Bounding H² instead of H: the transverse-field Ising model on a triangle

Each site has a spin ½ with Pauli matrices X, Y, Z, and a string is a product of these. Enclose the lowest eigenvalue E₀ of
  (a) H = 3Z₁Z₂ + Z₁Z₃ + 3Z₂Z₃ − X₁ − 3X₂ − X₃
  (b) H = −4Z₁Z₂ − 4Z₁Z₃ − 4Z₂Z₃ − 5X₁ − 5X₂ − 5X₃
  (c) H = −2Z₁Z₂ − 2Z₁Z₃ − 2Z₂Z₃ − X₁ − X₂ − X₃

Bounds are rounded outwards (lower ones down, upper ones up). Percentages come from the rounded numbers as printed.

(a) A sum Σ aP of mutually anticommuting strings squares to Σ a², so it is at least −√(Σ a²). Splitting the terms into such groups,
  −X₁ + 3Z₁Z₂ ≥ −√(1 + 9) = −√10
  −3X₂ + 3Z₂Z₃ ≥ −√(9 + 9) = −3√2
  −X₃ + Z₁Z₃ ≥ −√(1 + 1) = −√2
and E₀ ≥ −4√2 − √10 ≥ −8.8192.

In H², only commuting pairs leave cross terms:
  2(3Z₁Z₂)(Z₁Z₃) = 6Z₂Z₃
  2(3Z₁Z₂)(3Z₂Z₃) = 18Z₁Z₃
  2(3Z₁Z₂)(−X₃) = −6Z₁Z₂X₃
  2(Z₁Z₃)(3Z₂Z₃) = 6Z₁Z₂
  2(Z₁Z₃)(−3X₂) = −6Z₁X₂Z₃
  2(3Z₂Z₃)(−X₁) = −6X₁Z₂Z₃
  2(−X₁)(−3X₂) = 6X₁X₂
  2(−X₁)(−X₃) = 2X₁X₃
  2(−3X₂)(−X₃) = 6X₂X₃
So H² = 30 + 6Z₂Z₃ + 18Z₁Z₃ − 6Z₁Z₂X₃ + 6Z₁Z₂ − 6Z₁X₂Z₃ − 6X₁Z₂Z₃ + 6X₁X₂ + 2X₁X₃ + 6X₂X₃. Shifting H cancels Z₁Z₃: (H − 9)² = 111 − 48Z₂Z₃ − 6Z₁Z₂X₃ − 48Z₁Z₂ − 6Z₁X₂Z₃ − 6X₁Z₂Z₃ + 6X₁X₂ + 2X₁X₃ + 18X₁ + 6X₂X₃ + 54X₂ + 18X₃.

Grouping again,
  18X₁ − 48Z₁Z₂ − 6Z₁X₂Z₃ ≤ √(324 + 2304 + 36) = 6√74
  54X₂ − 6Z₁Z₂X₃ − 48Z₂Z₃ ≤ √(2916 + 36 + 2304) = 6√146
  18X₃ − 6X₁Z₂Z₃ ≤ √(324 + 36) = 6√10
  6X₁X₂ + 2X₁X₃ + 6X₂X₃ ≤ 14 (term by term)
Thus (H − 9)² ≤ 125 + 6√10 + 6√74 + 6√146 and E₀ ≥ −7.3734.

For an upper bound, take the state (unnormalized, with Z = 1 on ↑):
  2|↑↑↑⟩ + 3|↑↑↓⟩ + 7|↑↓↑⟩ + 3|↑↓↓⟩ + 3|↓↑↑⟩ + 7|↓↑↓⟩ + 3|↓↓↑⟩ + 2|↓↓↓⟩ on sites 1, 2 and 3, with ⟨X₁⟩ = ⟨X₃⟩ = 54/71, ⟨X₂⟩ = 46/71, ⟨Z₁Z₂⟩ = ⟨Z₂Z₃⟩ = −45/71, ⟨Z₁Z₃⟩ = 35/71
This gives ⟨H⟩ = 3·(−45/71) + 35/71 + 3·(−45/71) − 54/71 − 3·(46/71) − 54/71 = −481/71 ≤ −6.7746.

Hence −7.3734 ≤ E₀ ≤ −6.7746, a gap of 8.8% of the trial energy's depth below the spectrum's mean (at 0). Numerically (uncertified) E₀ ≈ −6.7791, so the lower bound has over 99% of the slack.

(b) Grouping the terms,
  −5X₁ − 4Z₁Z₂ ≥ −√(25 + 16) = −√41
  −5X₂ − 4Z₂Z₃ ≥ −√(25 + 16) = −√41
  −5X₃ − 4Z₁Z₃ ≥ −√(25 + 16) = −√41
and E₀ ≥ −3√41 ≥ −19.2094.

The cross terms are
  2(−4Z₁Z₂)(−4Z₁Z₃) = 32Z₂Z₃
  2(−4Z₁Z₂)(−4Z₂Z₃) = 32Z₁Z₃
  2(−4Z₁Z₂)(−5X₃) = 40Z₁Z₂X₃
  2(−4Z₁Z₃)(−4Z₂Z₃) = 32Z₁Z₂
  2(−4Z₁Z₃)(−5X₂) = 40Z₁X₂Z₃
  2(−4Z₂Z₃)(−5X₁) = 40X₁Z₂Z₃
  2(−5X₁)(−5X₂) = 50X₁X₂
  2(−5X₁)(−5X₃) = 50X₁X₃
  2(−5X₂)(−5X₃) = 50X₂X₃
So H² = 123 + 32Z₂Z₃ + 32Z₁Z₃ + 40Z₁Z₂X₃ + 32Z₁Z₂ + 40Z₁X₂Z₃ + 40X₁Z₂Z₃ + 50X₁X₂ + 50X₁X₃ + 50X₂X₃.

Grouping again,
  50X₁X₂ + 32Z₁Z₃ + 40X₁Z₂Z₃ ≤ √(2500 + 1024 + 1600) = 2√1281
  32Z₁Z₂ + 50X₂X₃ + 40Z₁X₂Z₃ ≤ √(1024 + 2500 + 1600) = 2√1281
  50X₁X₃ + 40Z₁Z₂X₃ + 32Z₂Z₃ ≤ √(2500 + 1600 + 1024) = 2√1281
Thus H² ≤ 123 + 6√1281 and E₀ ≥ −18.3779.

For an upper bound, take the state:
  5|↑↑↑⟩ + 2|↑↑↓⟩ + 2|↑↓↑⟩ + 2|↑↓↓⟩ + 2|↓↑↑⟩ + 2|↓↑↓⟩ + 2|↓↓↑⟩ + 5|↓↓↓⟩ on sites 1, 2 and 3, with ⟨X₁⟩ = ⟨X₂⟩ = ⟨X₃⟩ = 28/37, ⟨Z₁Z₂⟩ = ⟨Z₁Z₃⟩ = ⟨Z₂Z₃⟩ = 21/37
This gives ⟨H⟩ = −4·(21/37) − 4·(21/37) − 4·(21/37) − 5·(28/37) − 5·(28/37) − 5·(28/37) = −672/37 ≤ −18.1621.

Hence −18.3779 ≤ E₀ ≤ −18.1621, a gap of 1.2% of the trial energy's depth below the spectrum's mean (at 0). Numerically E₀ ≈ −18.1652, so the lower bound has 99% of the slack.

(c) Grouping the terms,
  −X₁ − 2Z₁Z₂ ≥ −√(1 + 4) = −√5
  −X₂ − 2Z₂Z₃ ≥ −√(1 + 4) = −√5
  −X₃ − 2Z₁Z₃ ≥ −√(1 + 4) = −√5
and E₀ ≥ −3√5 ≥ −6.7083.

The cross terms are
  2(−2Z₁Z₂)(−2Z₁Z₃) = 8Z₂Z₃
  2(−2Z₁Z₂)(−2Z₂Z₃) = 8Z₁Z₃
  2(−2Z₁Z₂)(−X₃) = 4Z₁Z₂X₃
  2(−2Z₁Z₃)(−2Z₂Z₃) = 8Z₁Z₂
  2(−2Z₁Z₃)(−X₂) = 4Z₁X₂Z₃
  2(−2Z₂Z₃)(−X₁) = 4X₁Z₂Z₃
  2(−X₁)(−X₂) = 2X₁X₂
  2(−X₁)(−X₃) = 2X₁X₃
  2(−X₂)(−X₃) = 2X₂X₃
So H² = 15 + 8Z₂Z₃ + 8Z₁Z₃ + 4Z₁Z₂X₃ + 8Z₁Z₂ + 4Z₁X₂Z₃ + 4X₁Z₂Z₃ + 2X₁X₂ + 2X₁X₃ + 2X₂X₃.

Grouping again,
  2X₁X₂ + 8Z₁Z₃ + 4X₁Z₂Z₃ ≤ √(4 + 64 + 16) = 2√21
  8Z₁Z₂ + 2X₂X₃ + 4Z₁X₂Z₃ ≤ √(64 + 4 + 16) = 2√21
  2X₁X₃ + 4Z₁Z₂X₃ + 8Z₂Z₃ ≤ √(4 + 16 + 64) = 2√21
Thus H² ≤ 15 + 6√21 and E₀ ≥ −6.5189.

For an upper bound, take the state:
  7|↑↑↑⟩ + |↑↑↓⟩ + |↑↓↑⟩ + |↑↓↓⟩ + |↓↑↑⟩ + |↓↑↓⟩ + |↓↓↑⟩ + 6|↓↓↓⟩ on sites 1, 2 and 3, with ⟨X₁⟩ = ⟨X₂⟩ = ⟨X₃⟩ = 30/91, ⟨Z₁Z₂⟩ = ⟨Z₁Z₃⟩ = ⟨Z₂Z₃⟩ = 83/91
This gives ⟨H⟩ = −2·(83/91) − 2·(83/91) − 2·(83/91) − 30/91 − 30/91 − 30/91 = −84/13 ≤ −6.4615.

Hence −6.5189 ≤ E₀ ≤ −6.4615, a gap of 0.89% of the trial energy's depth below the spectrum's mean (at 0). Numerically E₀ ≈ −6.4641, so the lower bound has 95% of the slack.